Certified bond orders and charges of a C₁₂H₁₂ hydrocarbon with one heptagon in the Hubbard model

The molecule is C₁₂H₁₂, with the SMILES C=CC=CC=C1C=CC=CC=C1. Its 12 carbons, numbered in that order, have one π orbital each, and the 12 bonds are 1–2–…–12 and 6–12. The Hamiltonian is H = −t Σ hᵢⱼ + U Σ nᵢ↑nᵢ↓, where hᵢⱼ = Σσ (c†ᵢσ cⱼσ + h.c.) hops along a bond. Here t = 1 and U = 4, so energies are in units of t.

Consider the lowest state of this finite lattice model with 12 π electrons and total spin S = Sᶻ = 0, or the equal mixture if there are several. We bound its expectation values of 12 local operators X, such as h₁₂, n₅, n₁↑n₁↓ and S₁·S₂. A bond's order is ⟨hᵢⱼ⟩/2.

Bounds are rounded outwards (lower ones down, upper ones up, after a tiny safety margin that can shift even round values). Ratios and percentages come from the printed numbers.

The Hückel levels are −2.146, −1.751, −1.434, −1.247, −0.883, −0.110, 0.445, 0.518, 1.066, 1.666, 1.802 and 2.073, so 12 free electrons close a shell below a gap of 0.555. Atom by atom, the frontier orbitals are (0.49, 0.05, −0.49, −0.11, 0.47, 0.16, −0.23, −0.18, 0.21, 0.21, −0.18, −0.23) at −0.110 and (0, 0, 0, 0, 0, 0, 0.52, −0.23, −0.42, 0.42, 0.23, −0.52) at 0.445. A Lanczos vector of spin 0 over 853,776 determinants shows that the lowest singlet has ⟨H⟩ ≤ −6.7945, against −5.2714 for the best determinant found, a correlation energy of 1.5231. So that singlet's ⟨X⟩ lies between the least and greatest values over all moments that obey its ceiling on ⟨H⟩, make ⟨A†B⟩ a positive semidefinite matrix, and have ⟨A†Z⟩ = 0 for Z = Σnᵢ − 12 and the total Sᶻ and S⁺. They are also invariant under spin rotations and the symmetry (7↔12, 8↔11, 9↔10). A and B run over 1, cᵢσ, nᵢ, nᵢ↑nᵢ↓, cᵢ↑cᵢ↓ and the spins Sᵢ and the families below, together with adjoints, spin-rotated images and i ↔ j.

level | added | moments | ⟨H⟩ ≥ | room under the ceiling | room/correlation energy | seconds for all X
1 | nᵢ↓cᵢ↑ on the 12 atoms | 432 | −8.0579 | 1.2634 | 83% | 3.5
2 | Sᶻᵢcⱼ↑ + S⁻ᵢcⱼ↓ on the 12 bonds | 859 | −7.3768 | 0.5823 | 38% | 15
3 | Sᶻᵢcₖ↑ + S⁻ᵢcₖ↓ on the 13 pairs i, k two bonds apart | 1578 | −7.1666 | 0.3721 | 24% | 61
4 | stationarity conditions, ⟨[H, A†B]⟩ = 0, true of any eigenstate, for A and B of the form cᵢ↑ or nᵢ↓cᵢ↑ | 1690 | −7.1654 | 0.3709 | 24% | 83

Each end of each interval on ⟨X⟩ has its own verified certificate.

X | free electrons | level 1 | level 2 | level 3 | level 4 | symmetry-averaged trial state
h₁₂ | 1.677 | [−0.51, 2.00] | [0.02, 1.92] | [0.255, 1.835] | [0.334, 1.770] | 1.278
h₂₃ | 1.043 | [−0.59, 1.95] | [−0.14, 1.77] | [0.037, 1.643] | [0.148, 1.573] | 0.748
h₃₄ | 1.400 | [−0.57, 1.97] | [−0.04, 1.83] | [0.220, 1.738] | [0.280, 1.682] | 1.165
h₄₅ | 1.215 | [−0.57, 1.97] | [−0.07, 1.81] | [0.146, 1.681] | [0.218, 1.625] | 0.814
h₆₇ | 1.008 | [−0.11, 1.41] | [0.15, 1.32] | [0.280, 1.235] | [0.337, 1.198] | 0.674
h₁₂ − h₆₇ | 0.669 | [−1.56, 1.73] | [−0.98, 1.42] | [−0.701, 1.273] | [−0.597, 1.212] | 0.604
n₅ | 1.192 | [0.42, 1.59] | [0.63, 1.40] | [0.710, 1.307] | [0.832, 1.178] | 1.010
n₇ | 0.913 | [0.63, 1.37] | [0.74, 1.24] | [0.801, 1.187] | [0.893, 1.101] | 0.992
n₁↑n₁↓ | 0.339 | [−0.01, 0.59] | [−0.01, 0.39] | [−0.001, 0.296] | [0.013, 0.245] | 0.072
n₆↑n₆↓ | 0.225 | [−0.01, 0.58] | [0.00, 0.42] | [0.007, 0.342] | [0.034, 0.273] | 0.123
S₁·S₂ | −0.264 | [−0.75, 0.75] | [−0.73, 0.21] | [−0.703, 0.054] | [−0.622, 0.053] | −0.528
S₆·S₇ | −0.095 | [−0.74, 0.74] | [−0.52, 0.15] | [−0.417, 0.076] | [−0.415, 0.073] | −0.138

Level 3 proves that the interaction lowers ⟨n₁↑n₁↓⟩. No level proves that bond 1–2 has a higher order than 6–7 or that the interaction lowers ⟨S₁·S₂⟩, as in the trial state. Subtracting level 4's intervals of h₁₂ and h₆₇ would give [−0.864, 1.433], 1.27 times as wide as bounding the difference itself. Stationarity narrows the intervals by 1% for S₆·S₇ up to 46% for n₇.

A worse trial state raises the ceiling. At level 3 the interval for h₆₇ then grows like this:

ceiling raised by | room | interval | width/√room
0 | 0.3721 | [0.280, 1.235] | 1.6
0.4 | 0.7721 | [0.041, 1.345] | 1.5
1 | 1.3721 | [−0.233, 1.407] | 1.4
6 | 6.3721 | [−1.367, 1.415] | 1.1

From the first row to the third, the width goes as the room to the power 0.41.